Delsarte–Yudin bounds for 29 particles on the sphere S² with the softened repulsion 1/(r² + 0.5)^(3/2)

N = 29 classical particles lie on the unit sphere in ℝ³, and r is the chord between two. The energy E sums 1/(r² + 0.5)^(3/2) over all 406 pairs, and E₀ is its minimum.

Bounds are rounded outwards (lower ones down, upper ones up). Gaps come from the printed bounds, and shares of the gap are rounded so that they add up.

With t = x·y = 1 − r²/2, a pair has f(t) = 1/(2.5 − 2t)^(3/2). The zonal polynomials of S² are P₁ = t, P₂ = (3t² − 1)/2, P₃ = (5t³ − 3t)/2, P₄ = (35t⁴ − 30t² + 3)/8, P₅ = (63t⁵ − 70t³ + 15t)/8, P₆ = (231t⁶ − 315t⁴ + 105t² − 5)/16, P₇ = (429t⁷ − 693t⁵ + 315t³ − 35t)/16, … By the addition theorem, each structure factor S_k = 1 + (2/29) Σ_pairs P_k(t) is a sum of squares. For h = Σ c_k P_k,
E = 420.5 c₀ − 14.5 h(1) + Σ_pairs (f − h) + 14.5 Σ_(k≥1) c_k S_k,
so E₀ ≥ 420.5 c₀ − 14.5 h(1) if h ≤ f and c₁, c₂, … ≥ 0.

Where should h touch f? The uniform moments are ⟨t^j⟩ = 0, 1/3, 0, 1/5, 0, 1/7, 0, 1/9, 0, … If S₁ to S_m vanished, a particle's 28 partners would have Σ t^j = 29⟨t^j⟩ − 1 = −1, 26/3, −1, 24/5, −1, 22/7, −1, 20/9, −1, … up to j = m. Rule m, the Gauss or Radau quadrature for these sums, puts w partners at each root t of a polynomial. As f's derivatives are nonnegative, its Hermite interpolant there is an h ≤ f. Each has c_k ≥ 0, and proves E₀ ≥ 14.5 Σ w f. The last column is the rule's own 1 + Σ w P_(m+1)(t), which no real configuration can make negative. All entries are calculated from the unrounded t and w.
m | polynomial | t (w) | f(t) | lower bound | S_(m+1)
1 | 28t + 1 | −1/28 (28) | 0.2425 | 98.4 | −13
2 | (t + 1)(81t − 23) | −1 (6.97), 0.284 (21.03) | 0.1048, 0.3724 | 124.1 | −14
3 | 75t² + 6t − 23 | −0.595 (13.89), 0.515 (14.11) | 0.1411, 0.5613 | 143.2 | −9.0
4 | (t + 1)(115t² − 34t − 23) | −1 (3.07), −0.323 (14.18), 0.619 (10.75) | 0.1048, 0.1792, 0.7051 | 151.40 | −9.0
5 | 100t³ + 15t² − 54t − 3 | −0.787 (7.6), −0.055 (12.23), 0.692 (8.17) | 0.1216, 0.2372, 0.8492 | 156.05 | −6.2
6 | (t + 1)(595t³ − 135t² − 255t + 27) | −1 (1.68), −0.605 (8.88), 0.103 (10.63), 0.729 (6.81) | 0.1048, 0.1399, 0.2877, 0.9408 | 157.77 | −5.4
7 | 455t⁴ + 140t³ − 330t² − 60t + 27 | −0.876 (4.52), −0.406 (8.58), 0.222 (8.97), 0.751 (5.92) | 0.1141, 0.1659, 0.3394, 1.004 | 158.483 | −2.6
8 | (t + 1)(567t⁴ + 28t³ − 378t² − 12t + 27) | −1 (0.93), −0.773 (5.33), −0.303 (7.97), 0.269 (8.14), 0.758 (5.64) | 0.1048, 0.1229, 0.1828, 0.3637, 1.024 | 158.624 | 0.99
At m = 9, 252t⁵ + 315t⁴ − 140t³ − 210t² + 15 has a root outside (−1, 1). Rule 8 has S₁₀ = 9.1, S₁₁ = −1.0, S₁₂ = −1.6, S₁₃ = 0.28, S₁₄ = 0.75.

For an explicit h of degree 6, round the nodes to −1, −0.6, −0.6, 0.1, 0.1, 0.7, 0.7 (doubled where h is tangent). Calculated unrounded and shown to 4 decimals, f's divided differences are
order 0: 0.1048, 0.1405, 0.1405, 0.2867, 0.2867, 0.8668, 0.8668
order 1: 0.0894, 0.1139, 0.2088, 0.3739, 0.9668, 2.364
order 2: 0.0614, 0.1356, 0.2359, 0.9881, 2.3285
order 3: 0.0675, 0.1433, 0.5787, 2.234
order 4: 0.0689, 0.3349, 1.2733
order 5: 0.1565, 0.7219
order 6: 0.3326
h = 0.1048 + 0.0894(t + 1) + 0.0614(t + 1)(t + 0.6) + 0.0675(t + 1)(t + 0.6)² + 0.0689(t + 1)(t + 0.6)²(t − 0.1) + 0.1565(t + 1)(t + 0.6)²(t − 0.1)² + 0.3326(t + 1)(t + 0.6)²(t − 0.1)²(t − 0.7)
= 0.2525 + 0.3124t + 0.278t² + 0.1492t³ + 0.2921t⁴ + 0.5888t⁵ + 0.3326t⁶
= 0.4511 + 0.6543 P₁ + 0.5106 P₂ + 0.3214 P₃ + 0.1704 P₄ + 0.0748 P₅ + 0.023 P₆.
Here f − h = (t + 1)(t + 0.6)²(t − 0.1)²(t − 0.7)² f⁽⁷⁾(ξ)/5040 ≥ 0, h(1) = 2.2056 and E₀ ≥ 157.7.

Rule 8 violates S₁₁ ≥ 0. Linear programs go further, with h ≤ f proved in interval arithmetic.
degree | k > 8 held at S_k ≈ 0 | nearest shells t (w) with w ≥ 0.01, uncertified | lower bound | next S_k ≤ −0.002 (k ≤ 26) | seconds
11 | 11 | −0.297 (7.9), 0.27 (8.1), 0.758 (5.63) | 158.626 | S₁₂ = −2.6 | 0.07
12 | 11, 12 | −0.234 (5.91), 0.279 (7.85), 0.759 (5.6) | 158.636 | S₁₃ = −2.3 | 0.07
13 | 11, 12, 13 | −0.075 (2.84), 0.292 (7.33), 0.759 (5.56) | 158.645 | S₁₄ = −2.3 | 0.08
14 | 11, 12, 13, 14 | 0.073 (2.91), 0.314 (6.22), 0.76 (5.52) | 158.652 | S₁₅ = −1.7 | 0.1
26 | 11, 12, 13, 14, 15, 22, 23, 24, 25 | 0.169 (3.57), 0.342 (4.56), 0.761 (5.49) | 158.657 | – | 0.1

The best of 1000 numerical descents has, numerically, the point group C2v, 11 kinds of site and the Delaunay coordinations 5 (×12), 6 (×17), with t from −0.998 to 0.811. Its verified energy gives 158.657 ≤ E₀ ≤ 158.778. Random positions average 191.39, so the correlation energy (the amount that the upper bound saves) is 32.61. Relative to the correlation energy, the gap is 185% at degree 1, 106% at 2, 48% at 3, 23% at 4, 8.4% at 5, 3.1% at 6, 0.90% at 7, 0.47% at 8, 0.47% at 11, 0.44% at 12, 0.41% at 13, 0.39% at 14 and 0.37% at 26.

Of the remaining gap of 0.121, Σ (f − h) supplies 41.4% (all shares are uncertified, and from unrounded values). Here the trial's pairs are assigned to the relaxed optimum's nearest shell in t, for the first 7 of 10:
r | partners, relaxed | partners, trial | share of gap
0.692 | 5.49 | 5.59 | 37.3%
1.147 | 4.56 | 3.52 | 2.8%
1.289 | 3.57 | 3.66 | under 0.1%
1.343 | 0.62 | 1.93 | 0.1%
1.607 | 6.29 | 5.38 | 0.5%
1.746 | 1.94 | 2.07 | 0.1%
1.828 | 0.54 | 1.66 | under 0.1%
The S_k supply 58.6%, with 14.8% from those that the next table leaves out. Forbidding P_k at degree 26 adds the last column to the relative gap. A 0 means zero within the solvers' tolerance.
k | c_k | relaxed S_k | trial S_k | share of gap | loss
1 | 0.681 | 0 | 3.1×10⁻⁸ | under 0.1% | 323%
2 | 0.549 | 0 | 0.00013 | 0.9% | 163%
5 | 0.112 | 0 | 0.0070 | 9.4% | 17%
6 | 0.0510 | 0 | 0.022 | 13.3% | 6.4%
7 | 0.0187 | 0 | 0.013 | 2.9% | 2.3%
8 | 0.00439 | 0 | 0.13 | 6.7% | 0.30%
9 | 0 | 2.1 | 3.2 | 0% | 0
10 | 0 | 6.4 | 3.7 | 0% | 0
11 | 0.000985 | 0 | 0.90 | 10.6% | 0.037%

No slack term can exceed the gap, so a ground state has every r ≥ 0.34 (by interval bounds on the last f − h; the trial's least is 0.615) and S₁ ≤ 0.121/(14.5c₁) ≤ 0.013, or |Σx| ≤ 0.62.